A one-dimensional cluster ABC with contact forces

The real line holds one particle A of mass 1, one particle B of mass 1 and one particle C of mass 9. H = Σpᵢ²/2mᵢ + Σgᵢⱼδ(xᵢ − xⱼ) over three pairs (ħ = 1), where g(AB) = −2, g(AC) = −1 and g(BC) = 1. Is ABC stable, and where is the bottom E of its spectrum?

Decimal bounds, including those on the margin of stability, are rounded outwards (lower ones down, upper ones up). Percentages come from the printed bounds.

A pair of reduced mass μ has the cusp exp(−κ|x|), with κ = −μg: κ(AB) = 2 × 1/2 = 1, κ(AC) = 1 × 9/10 = 9/10 and κ(BC) = −1 × 9/10 = −9/10. So AB is bound at −½ × 1 × 2 = −1 and AC is bound at −½ × 9/10 × 1 = −9/20.

Hall–Post: the internal kinetic energy is the sum of the pairs' relative ones with weights (mᵢ + mⱼ)/11, and each weight divides that pair's energy. Dropping the BC repulsion leaves E ≥ −1/(2/11) − (9/20)/(10/11) = −1199/200 = −5.9950.

Barta: E is at least the least Hψ/ψ of any positive ψ. The product ψ of the three cusps cancels every δ, and decays in each gap at the rate a = Σκ of the pairs spanning it. With vᵢ = −∂ᵢ ln ψ/mᵢ, the three orderings up to reflection have
ordering | a | v | Hψ/ψ = −Σ½mv²
ABC | 19/10, 0 | −19/10, 19/10, 0 | −361/200 − 361/200 = −361/100
ACB | 19/10, 1/10 | −19/10, 1/5, 1/10 | −361/200 − 9/50 − 1/200 = −199/100
BAC | 1/10, 0 | −1/10, 1/10, 0 | −1/200 − 1/200 = −1/100
The least value, in ABC, proves E ≥ −361/100 = −3.6100. The rate between C and AB is 0, so ψ is not normalizable and is no trial state.

The v need not be a gradient. Squaring ∂ᵢ + mᵢvᵢ proves E ≥ −max Σ½mv² whenever the separation speeds of two neighbours, before and after their exchange, add up to at least −2g: 4 for AB, 2 for AC and −2 for BC. The optimum rounds to this, with v reversed and negated in mirror images.
ordering | v | Σ½mv²
ABC | −1.21, 1.2, 0 | 1.45205
ACB | −1.62, 0.18, 0 | 1.458
BAC | −1.61, −0.02, 0.18 | 1.44205
In ABC, for instance, AB has 2.41 + 1.59 = 4 with BAC and BC has −1.2 − 0.18 = −1.38 with ACB. Hence E ≥ −1.458.

For an upper bound, let the rate in a gap depend freely on the two groups that it separates: a = 1.5 for A–BC, 0.89 for B–AC and 0.5 for C–AB.
ordering | probability | v | Σ½mv² | contacts Σga
ABC | 0.3080 | −1.5, 1, 1/18 | 1.639 | −3 + 0.5 = −2.5
ACB | 0.1730 | −1.5, 61/900, 0.89 | 1.542 | −1.5 + 0.89 = −0.61
BAC | 0.5190 | −0.89, 0.39, 1/18 | 0.4860 | −1.78 − 0.5 = −2.28
The unrounded entries give E ≤ −1.0351, and sums of 3, 8 and 24 such functions give −1.0840, −1.1196 and −1.1233 (0.79 s).

Against E ≤ −1.1233, relative gaps are 434% for Hall–Post, 221% for Barta and 29% for the unrounded v, whose bound is −1.4509 (7 ms). Dropping the BC repulsion lowers that to −1.640. Uncertified, the optimum's multipliers (and the trial state) give probability 0.298 (0.462) to BAC, 0.400 (0.325) to ABC and 0.302 (0.213) to ACB, while ⟨δ⟩ is 0.96 (0.92) for AB, 0.98 (0.65) for AC and under 0.01 (0.24) for BC.

Thresholds are −1 for C + AB, −9/20 for B + AC and 0 for A + BC. So ABC is stable, by at least 0.1233 and at most 0.4509, against C + AB.